A lower bound worked in full for the bromomethyl radical (H₂CBr) with C–H1 at 1.6 Å, (5e, 4o)

The model geometry is planar C2v, with these bond lengths in Å: C–Br 1.84; each C–H 1.09. Angle: H1–C–H2 124°. From there C–H1 is set to 1.6 Å, the pieces moving rigidly. H is the Coulomb Hamiltonian of 5 electrons in the 4 natural orbitals of a ²A″ CASSCF/cc-pVDZ solution, with 19 inner orbitals (15 a′, 4 a″) kept full.

Orbitals (Cs labels; main atomic weights):
1 (a″): Br 4pπ
2 (a′): σ(C–H1); H1 1s 46%, C 2p 38%
3 (a″): C 2pπ
4 (a′): σ*(C–H1); H1 1s 53%, C 2p 28%

With E_pq = Σ_σ a†_pσ a_qσ, and leaving out the constant energy of the nuclei and inner orbitals, H = Σ h_pq E_pq + ½ Σ (pq|rs)(E_pq E_rs − δ_qr E_ps). The integrals below, rounded to whole millihartrees (mEh), define this finite model, whose lower bounds say nothing about the continuum. Those not related to them by permutation symmetry are zero.
h₁₁ = −1600, h₂₂ = −1886, h₃₃ = −1694, h₄₄ = −1517, h₁₃ = 120, h₂₄ = −198
(11|11) = 446, (22|22) = 545, (33|33) = 529, (44|44) = 564, (11|22) = 220, (11|33) = 284, (11|44) = 221, (22|33) = 401, (22|44) = 537, (33|44) = 411
(12|12) = 2, (13|13) = 33, (14|14) = 2, (23|23) = 29, (24|24) = 167, (34|34) = 28
(11|13) = 40, (11|24) = 43, (12|14) = 2, (12|23) = −5, (12|34) = −5, (13|22) = −49, (13|24) = −20, (13|33) = −68, (13|44) = −51, (14|23) = −5, (14|34) = −5, (22|24) = 3, (23|34) = 26, (24|33) = 122, (24|44) = −8

Enclose its lowest doublet energy E by a trial state and a certificate short enough to check.

Energy bounds are rounded outwards (lower ones down, upper ones up), and floors on eigenvalues and the certificate's constant are rounded down. Gaps come from the printed energies.

The determinant Φ with occupations |2210⟩ has E₀ = 2h₁₁ + 2h₂₂ + h₃₃ + (11|11) + (22|22) + 4(11|22) + 2(11|33) + 2(22|33) − 2(12|12) − (13|13) − (23|23) = −5491. These orthogonal functions have its spin:
E₄₂²Φ/2, with coupling to Φ (24|24) = 167, lies −2h₂₂ + 2h₄₄ − (22|22) + (44|44) − 4(11|22) + 4(11|44) − 2(22|33) + 2(33|44) + 2(12|12) − 2(14|14) + (23|23) − (34|34) = 782 above it
E₄₃E₃₂Φ, with squared norm 2 and coupling to Φ h₂₄ + 2(11|24) − (12|14) + (22|24) + (23|34) + (24|33) = 37
On Φ and these, H − E₀ has the lower triangle [0; 167, 782; 37, −52, 664]. The coefficients 1, −0.21, −0.06 give E ≤ −5491 − 39.0138/1.0513 ≤ −5528.11. Full CI, which is numerically exact, gives E ≤ −5530.357, so the correlation energy E₀ − E is 39.357 mEh.

On 5 electrons, H is a sum over pairs of K = (h + h′)/4 + v, where h and h′ act on the pair's two electrons and v is their repulsion. A doublet has on average 4 singlet and 6 triplet pairs. Each costs at least K's lowest eigenvalue for its spin (the D condition). The normalized pair 11 has 2×(−1600)/4 + 446 = −354.0, and 12 has (−1600 − 1886)/4 + 220 ± 2. Here are K's blocks, as rounded lower triangles, each with a floor on its eigenvalues that was proved by exact elimination.
Singlet 11, 13, 22, 24, 33, 44: [−354.0; 99.0, −506.5; 2.0, −7.1, −398.0; 2.8, −10.0, −65.8, −146.8; 33.0, −53.7, 29.0, 36.8, −318.0; 2.0, −7.1, 167.0, −81.3, 28.0, −194.5] ≥ −570.9
Singlet 12, 14, 23, 34: [−649.5; −4.5, −556.3; −24.0, −25.0, −465.0; −25.0, −26.0, 98.5, −363.8] ≥ −654.0
Triplet 12, 14, 23, 34: [−653.5; −8.5, −560.3; 14.0, 15.0, −523.0; −15.0, −16.0, −46.5, −419.8] ≥ −656.7
Triplet 13: −572.5
Triplet 24: at least −480.8
So E ≥ −4×654.0 − 6×656.7 = −6556.2, a gap of 2607% of the correlation energy.

Holes give the Q condition. The full shell has the Fock elements F₁₁ = −1600 + 446 + 2×220 − 2 + 2×284 − 33 + 2×221 − 2 = 259, F₂₂ = −1886 + 545 + 2×220 − 2 + 2×401 − 29 + 2×537 − 167 = 777, F₃₃ = −1694 + 529 + 2×284 − 33 + 2×401 − 29 + 2×411 − 28 = 937, F₄₄ = −1517 + 564 + 2×221 − 2 + 2×537 − 167 + 2×411 − 28 = 1188, F₁₃ = −98 and F₂₄ = 99, and the energy tr(h + F) = −3536. Its 3 holes have −F for h and the same repulsion, and form 1.5 singlet and 1.5 triplet pairs.
Singlet 11, 13, 22, 24, 33, 44: [187.0; 125.9, −281.0; 2.0, −7.1, −232.0; 2.8, −10.0, −65.8, −278.5; 33.0, −26.9, 29.0, 36.8, −408.0; 2.0, −7.1, 167.0, −81.3, 28.0, −624.0] ≥ −694.5
Singlet 12, 14, 23, 34: [−296.0; −4.5, −500.5; −5.0, −25.0, −427.0; −25.0, −7.0, 98.5, −623.5] ≥ −665.7
Triplet 12, 14, 23, 34: [−300.0; −8.5, −504.5; −5.0, 15.0, −485.0; −15.0, 3.0, −46.5, −679.5] ≥ −690.9
Triplet 13: −347.0
Triplet 24: −612.5
So E ≥ −3536 − 1.5×694.5 − 1.5×690.9 = −5614.1, a gap of 213%.

Subtracting squares first does better. Let γ_pq = ⟨E_pq⟩ and Γ_pq,rs = Σ_στ ⟨a†_pσ a†_qτ a_sτ a_rσ⟩ = Γ_qp,sr = Γ_rs,pq in a real state, so that ⟨H⟩ = Σ h_pq γ_pq + ½ Σ (pr|qs) Γ_pq,rs. ‖B‖² is ⟨B†B⟩ summed over any spin components, and P†_pq = a†_p↑a†_q↓ + a†_q↑a†_p↓ (one term if p = q).
s₁ = ‖E₁₁ − 0.96E₄₄ − 0.9E₂₂ − 0.16E₃₃‖² = γ₁₁ + 0.81γ₂₂ + 0.0256γ₃₃ + 0.9216γ₄₄ + Γ₁₁,₁₁ − 1.8Γ₁₂,₁₂ − 0.32Γ₁₃,₁₃ − 1.92Γ₁₄,₁₄ + 0.81Γ₂₂,₂₂ + 0.288Γ₂₃,₂₃ + 1.728Γ₂₄,₂₄ + 0.0256Γ₃₃,₃₃ + 0.3072Γ₃₄,₃₄ + 0.9216Γ₄₄,₄₄
s₂ = ‖P†₁₁ + 0.45P†₁₃‖² = 1.405 − 1.2025γ₁₁ − 0.2025γ₃₃ − 0.9γ₁₃ + 0.5Γ₁₁,₁₁ + 0.2025Γ₁₃,₁₃ + 0.2025Γ₁₃,₃₁ + 0.9Γ₁₁,₁₃
s₃ = ‖E₂₄ + 0.28E₄₂ − 0.16E₁₃ − 0.15E₃₁‖² = 0.0225γ₁₁ + 0.0784γ₂₂ + 0.0256γ₃₃ + γ₄₄ + 0.0481Γ₁₃,₃₁ + 1.0784Γ₂₄,₄₂ + 0.048Γ₁₁,₃₃ − 0.3896Γ₁₂,₃₄ − 0.404Γ₁₄,₃₂ + 0.56Γ₂₂,₄₄
s₄ = ‖E₂₄ + 0.4E₃₃ + 0.28E₄₂ − 0.2E₁₁‖² = 0.04γ₁₁ + 0.0784γ₂₂ + 0.16γ₃₃ + γ₄₄ + 0.04Γ₁₁,₁₁ − 0.16Γ₁₃,₁₃ + 1.0784Γ₂₄,₄₂ + 0.16Γ₃₃,₃₃ − 0.512Γ₁₂,₁₄ + 0.56Γ₂₂,₄₄ + 1.024Γ₂₃,₄₃
s₅ = ‖P†₂₂ − 0.51P†₂₄ + 0.28P†₄₄‖² = 1.5986 − 1.2601γ₂₂ − 0.3385γ₄₄ + 1.3056γ₂₄ + 0.5Γ₂₂,₂₂ + 0.2601Γ₂₄,₂₄ + 0.2601Γ₂₄,₄₂ + 0.0392Γ₄₄,₄₄ − 1.02Γ₂₂,₂₄ + 0.28Γ₂₂,₄₄ − 0.2856Γ₂₄,₄₄
s₆ = ‖P†₁₂ + 0.19P†₂₃ − 0.02P†₃₄‖² = 2.073 − γ₁₁ − 1.0361γ₂₂ − 0.0365γ₃₃ − 0.0004γ₄₄ − 0.38γ₁₃ + 0.0076γ₂₄ + Γ₁₂,₁₂ + Γ₁₂,₂₁ + 0.0361Γ₂₃,₂₃ + 0.0361Γ₂₃,₃₂ + 0.0004Γ₃₄,₃₄ + 0.0004Γ₃₄,₄₃ + 0.38Γ₁₂,₂₃ + 0.38Γ₁₂,₃₂ − 0.04Γ₁₂,₃₄ − 0.04Γ₁₂,₄₃ − 0.0076Γ₂₃,₃₄ − 0.0076Γ₂₃,₄₃
s₇ = ‖P†₂₃ + 0.2P†₃₄ − 0.19P†₁₂‖² = 2.1522 − 0.0361γ₁₁ − 1.0361γ₂₂ − 1.04γ₃₃ − 0.04γ₄₄ + 0.38γ₁₃ − 0.4γ₂₄ + 0.0361Γ₁₂,₁₂ + 0.0361Γ₁₂,₂₁ + Γ₂₃,₂₃ + Γ₂₃,₃₂ + 0.04Γ₃₄,₃₄ + 0.04Γ₃₄,₄₃ − 0.38Γ₁₂,₂₃ − 0.38Γ₁₂,₃₂ − 0.076Γ₁₂,₃₄ − 0.076Γ₁₂,₄₃ + 0.4Γ₂₃,₃₄ + 0.4Γ₂₃,₄₃
s₈ = ‖P†₁₃ − 0.64P†₃₃ + 0.47P†₂₂ + 0.04P†₄₄‖² = 2.6321 − γ₁₁ − 0.2209γ₂₂ − 1.4096γ₃₃ − 0.0016γ₄₄ + 1.28γ₁₃ + Γ₁₃,₁₃ + Γ₁₃,₃₁ + 0.11045Γ₂₂,₂₂ + 0.2048Γ₃₃,₃₃ + 0.0008Γ₄₄,₄₄ + 0.94Γ₁₃,₂₂ − 1.28Γ₁₃,₃₃ + 0.08Γ₁₃,₄₄ − 0.3008Γ₂₂,₃₃ + 0.0188Γ₂₂,₄₄ − 0.0256Γ₃₃,₄₄
s₉ = ‖P†₂₂ + 0.31P†₃₃ + 0.3P†₄₄ − 0.28P†₁₃‖² = 1.3429 − 0.0784γ₁₁ − γ₂₂ − 0.1745γ₃₃ − 0.09γ₄₄ + 0.1736γ₁₃ + 0.0784Γ₁₃,₁₃ + 0.0784Γ₁₃,₃₁ + 0.5Γ₂₂,₂₂ + 0.04805Γ₃₃,₃₃ + 0.045Γ₄₄,₄₄ − 0.56Γ₁₃,₂₂ − 0.1736Γ₁₃,₃₃ − 0.168Γ₁₃,₄₄ + 0.31Γ₂₂,₃₃ + 0.3Γ₂₂,₄₄ + 0.093Γ₃₃,₄₄

In ⟨H⟩ − 50s₁ − 186.6s₂ − 75s₃ − 72s₄ − 80.4s₅ − 41.1s₆ − 66.1s₇ − 27s₈ − 65s₉, these coefficients change:
constant: −1.405×186.6 − 1.5986×80.4 − 2.073×41.1 − 2.1522×66.1 − 2.6321×27 − 1.3429×65 ≥ −776.52
γ₁₁: −1600 − 50 + 1.2025×186.6 − 0.0225×75 − 0.04×72 + 41.1 + 0.0361×66.1 + 27 + 0.0784×65 ≈ −1354.6
γ₂₂: −1886 − 0.81×50 − 0.0784×75 − 0.0784×72 + 1.2601×80.4 + 1.0361×41.1 + 1.0361×66.1 + 0.2209×27 + 65 ≈ −1654.68
γ₃₃: −1694 − 0.0256×50 + 0.2025×186.6 − 0.0256×75 − 0.16×72 + 0.0365×41.1 + 1.04×66.1 + 1.4096×27 + 0.1745×65 ≈ −1551.29
γ₄₄: −1517 − 0.9216×50 − 75 − 72 + 0.3385×80.4 + 0.0004×41.1 + 0.04×66.1 + 0.0016×27 + 0.09×65 ≈ −1674.31
γ₁₃: 240 + 0.9×186.6 + 0.38×41.1 − 0.38×66.1 − 1.28×27 − 0.1736×65 ≈ 352.6
γ₂₄: −396 − 1.3056×80.4 − 0.0076×41.1 + 0.4×66.1 ≈ −474.84
Γ₁₁,₁₁: 223 − 50 − 0.5×186.6 − 0.04×72 = 76.82
Γ₁₂,₁₂: 220 + 1.8×50 − 41.1 − 0.0361×66.1 ≈ 266.51
Γ₁₂,₂₁: 2 − 41.1 − 0.0361×66.1 ≈ −41.49
Γ₁₃,₁₃: 284 + 0.32×50 − 0.2025×186.6 + 0.16×72 − 27 − 0.0784×65 ≈ 241.64
Γ₁₃,₃₁: 33 − 0.2025×186.6 − 0.0481×75 − 27 − 0.0784×65 = −40.49
Γ₁₄,₁₄: 221 + 1.92×50 = 317
Γ₂₂,₂₂: 272.5 − 0.81×50 − 0.5×80.4 − 0.11045×27 − 0.5×65 ≈ 156.32
Γ₂₃,₂₃: 401 − 0.288×50 − 0.0361×41.1 − 66.1 ≈ 319.02
Γ₂₃,₃₂: 29 − 0.0361×41.1 − 66.1 ≈ −38.58
Γ₂₄,₂₄: 537 − 1.728×50 − 0.2601×80.4 ≈ 429.69
Γ₂₄,₄₂: 167 − 1.0784×75 − 1.0784×72 − 0.2601×80.4 ≈ −12.44
Γ₃₃,₃₃: 264.5 − 0.0256×50 − 0.16×72 − 0.2048×27 − 0.04805×65 ≈ 243.05
Γ₃₄,₃₄: 411 − 0.3072×50 − 0.0004×41.1 − 0.04×66.1 ≈ 392.98
Γ₃₄,₄₃: 28 − 0.0004×41.1 − 0.04×66.1 ≈ 25.34
Γ₄₄,₄₄: 282 − 0.9216×50 − 0.0392×80.4 − 0.0008×27 − 0.045×65 ≈ 229.82
Γ₁₁,₁₃: 80 − 0.9×186.6 = −87.94
Γ₁₁,₃₃: 33 − 0.048×75 = 29.4
Γ₁₂,₁₄: 86 + 0.512×72 ≈ 122.86
Γ₁₂,₂₃: −10 − 0.38×41.1 + 0.38×66.1 = −0.5
Γ₁₂,₃₂: −98 − 0.38×41.1 + 0.38×66.1 = −88.5
Γ₁₂,₃₄: −40 + 0.3896×75 + 0.04×41.1 + 0.076×66.1 ≈ −4.11
Γ₁₂,₄₃: −10 + 0.04×41.1 + 0.076×66.1 ≈ −3.33
Γ₁₃,₂₂: −10 − 0.94×27 + 0.56×65 = 1.02
Γ₁₃,₃₃: −136 + 1.28×27 + 0.1736×65 ≈ −90.16
Γ₁₃,₄₄: −10 − 0.08×27 + 0.168×65 = −1.24
Γ₁₄,₃₂: −40 + 0.404×75 = −9.7
Γ₂₂,₂₄: 6 + 1.02×80.4 ≈ 88.01
Γ₂₂,₃₃: 29 + 0.3008×27 − 0.31×65 ≈ 16.97
Γ₂₂,₄₄: 167 − 0.56×75 − 0.56×72 − 0.28×80.4 − 0.0188×27 − 0.3×65 ≈ 42.16
Γ₂₃,₃₄: 52 + 0.0076×41.1 − 0.4×66.1 ≈ 25.87
Γ₂₃,₄₃: 244 − 1.024×72 + 0.0076×41.1 − 0.4×66.1 ≈ 144.14
Γ₂₄,₄₄: −16 + 0.2856×80.4 ≈ 6.96
Γ₃₃,₄₄: 28 + 0.0256×27 − 0.093×65 ≈ 22.65
Sharing each, unrounded, among its equal moments gives new integrals, and a new K.
Singlet 11, 13, 22, 24, 33, 44: [−523.66; 0.15, −525.32; 2.00, 0.72, −514.70; 2.83, −10.00, −21.71, −415.00; 29.40, −1.42, 16.97, 36.77, −289.55; 2.00, −0.88, 42.16, −79.02, 22.65, −377.51] ≥ −527.80
Singlet 12, 14, 23, 34: [−527.29; 4.08, −438.23; −0.43, −9.85, −521.06; −3.72, −11.93, 25.65, −388.08] ≥ −527.80
Triplet 12, 14, 23, 34: [−444.32; 0.08, −442.23; −0.07, −0.15, −443.89; −0.39, −1.93, 0.22, −438.76] ≥ −444.36
Triplet 13: at least −444.35
Triplet 24: at least −390.13
So E ≥ −776.52 − 4×527.80 − 6×444.36 = −5553.88, a gap of 60%, and with the short trial state −5553.88 ≤ E ≤ −5528.11.

What each square buys, with the weights optimized afresh each time:
square | E ≥ with those up to it | E ≥ with all but it
s₁ | −5970 | −5858
s₂ | −5874 | −5855
s₃ | −5782 | −5633.5
s₄ | −5752 | −5690.8
s₅ | −5711.7 | −5653.8
s₆ | −5681.5 | −5665.9
s₇ | −5636.4 | −5664.0
s₈ | −5605.9 | −5613.0
s₉ | −5551.9 | −5605.9

A semidefinite program over all squares of aa, a†a† and a†a (DQG) certifies −5532.332 (a gap of 5.0%, in 0.07 s). Adding T1 and T2′, the sums of two squares of cubic operators whose three-electron terms cancel, gives −5530.358 (exact but for rounding).